How much frustration a ferromagnet on a bond-depleted body-centred cubic lattice survives, J = (−1, J₂, −1, −0.25)

Spins 1/2 sit on an infinite body-centred cubic lattice with 3/16 of its bonds removed. Its 3D cell has four sites (A, B1 to B3), and B1(1,−1,0) is B1 shifted by (1,−1,0) cells. Each cell's 13 bonds form four symmetry classes:
class 1, J₁ = −1: A–B1, A–B1(1,−1,0), A–B2, A–B2(−1,0,−1), A–B3(0,−1,0), A–B3(0,0,−1) (making separate nets)
class 2, J₂ > 0: B1–B2(−1,0,0), B1–B3, B2–B3 (making chains)
class 3, J₃ = −1: A–A(1,0,0) (making chains)
class 4, J₄ = −0.25: B1–B1(1,0,0), B2–B2(1,0,0), B3–B3(1,0,0) (making chains)
H = Σ J Sᵢ·Sⱼ counts each bond once, with ħ = 1. Bound J₂*, the largest J₂ at which the fully polarized state is a ground state.

Bounds are rounded outwards (lower ones down, upper ones up). Gaps and percentages come from the printed bounds.

Let p₁, p₂, p₃, p₄ average the singlet projector Π = 1/4 − S·S by class. A cell's energy exceeds the polarized state's by 6p₁ − 3J₂p₂ + p₃ + 0.75 p₄. Three spins obey aΠ₁₂ + bΠ₂₃ ≥ Π₁₃/(1/a + 1/b) for a, b > 0, like conductances in series. The path B1–A–A(−1,0,0)–B2(−1,0,0) spans a class-2 bond. Sharing each ferromagnetic coupling among that path's symmetry copies gives 1 to each of its two class-1 bonds and 1/3 to its one class-3 bond. So J₂* ≥ 1/(2 × 1 + 3) = 1/5.

To test a magnon, tilt the spins by small angles proportional to u = 3, 5, 5, −5 on A, B1, B2, B3, changing sign with each step along the first, second or third axis. A bond's Π is then proportional to (Δu)², and by class Σ(Δu)² is 6 × 2² = 24, 3 × 10² = 300, 36 and 3 × 10² = 300. So J₂* ≤ (24 + 36 + 0.25 × 300)/300 = 9/20 = 0.45.

Each of these optimized states lies below the polarized one for J₂ over its entry, by interval arithmetic.
state | J₂* ≤
one magnon, with Bloch phases (63°, 141°, −141°) per cell | 0.352
20 unentangled spins, repeated by (2,0,1) (2,−1,0) (1,1,−1), with p₂ = 0.19 | 0.378
one 16-site and one 4-site cluster, repeated by (2,0,1) (2,−1,0) (1,1,−1), with p₂ = 0.33 | 0.375
one 16-site and one 4-site cluster joined by four 4-site gates, repeated by (2,0,1) (2,−1,0) (1,1,−1), with p₂ = 0.37 | 0.374
A search for compact bound states of two, three or four magnons found none that beats one magnon.

Spread the coefficients of 6p₁ − 3J₂p₂ + p₃ + 0.75 p₄ over a cluster to make an operator W, perhaps with added terms whose weights cancel over equivalent places. If W ≥ 0, then summing its symmetry copies shows that no state lies below the polarized one, so J₂* ≥ J₂. Here are six of 50 clusters tried with tuned weights, each the best trade-off of bound and simplicity in its size range, except V, picked as a weaker contrast:
I, a square with three of its 15 neighbours: A, B1, B1(1,0,0), B2, A(1,0,0), B3, A(0,1,0)
II, a square with five of its 15 neighbours: A, B1, B1(1,0,0), B2, A(1,0,0), B2(−1,0,0), B3, A(−1,0,0), A(0,1,0)
III, a square with seven of its 15 neighbours: A, B1, B1(1,0,0), B2, A(1,0,0), B3, B2(1,0,0), B3(1,0,0), A(0,1,0), A(−1,1,0), A(1,0,1)
IV, a square with nine of its 15 neighbours: A, B1, B1(1,0,0), B2, A(1,0,0), B3, B2(1,0,0), B3(1,0,0), B2(−1,0,0), A(−1,0,0), A(0,1,0), A(−1,1,0), A(1,0,1)
V, a square with nine of its 14 neighbours: B1, B3, B3(1,0,0), B1(1,0,0), B2, A, A(1,0,1), B2(1,0,0), B2(−1,0,0), A(1,0,0), A(0,0,1), A(1,1,0), A(−1,1,0)
VI, a square with ten of its twelve neighbours: B1, B3, B2, B1(1,0,0), A, A(0,1,0), B2(−1,0,0), B3(1,0,0), A(1,0,0), A(−1,1,0), B2(1,0,0), B3(−1,0,0), A(0,0,1), A(1,0,1)
The table has the best J₂ at which a search by Newton's method certified each, to 0.001, with the number of free weights in brackets.
cluster | sites | equal weights | tuned weights | added pair terms | added four-site terms | gap relative to 0.352 | seconds
I | 7 | 0.163 | 0.279 (6) | 0.280 (10) | 0.282 (29) | 20% | 0.5
II | 9 | 0.155 | 0.292 (10) | 0.321 (21) | not run | 8.8% | 2
III | 11 | 0.245 | 0.323 (15) | 0.330 (38) | not run | 6.3% | 10
IV | 13 | 0.243 | 0.325 (19) | 0.338 (58) | not run | 4.0% | 36
V | 13 | 0.113 | 0.300 (7) | 0.334 (23) | not run | 5.1% | 17
VI | 14 | 0.219 | 0.339 (11) | 0.340 (30) | not run | 3.4% | 28

At J₂ = 0.33, number the sites of VI from 1 to 14 and share out these weights evenly:
Π, class 1, total 6: 0.9 over 1–5, 4–6; 0.9 over 1–10, 4–9; 1.7 over 2–6, 3–5; 1.7 over 2–13, 3–14; 0.6 over 7–13, 8–14; 0.2 over 9–11, 10–12
Π, class 2, total −0.99: −0.4 over 1–2, 3–4; −0.2 over 1–7, 4–8; −0.29 over 2–3; −0.1 over 7–12, 8–11
Π, class 3, total 1: 0.6 over 5–9, 6–10; 0.4 over 13–14
Π, class 4, total 0.75: 0.15 over 1–4; 0.4 over 2–8, 3–7; 0.2 over 2–12, 3–11
Interval Cholesky factorization proves W ≥ 0.0053 outside the polarized multiplet, where it vanishes, so J₂* ≥ 0.33. The table's 0.339 comes from a separate certificate at that J₂, with the weights tuned to seven decimals.

The best lower bound is the table's entry for VI with added pair terms, whose certificate isn't printed. So 0.340 ≤ J₂* ≤ 0.352. Cluster VI closes 92% of the distance from 0.2 to 0.352. No state tried beats the single magnon's 0.352, but the bounds leave room for one.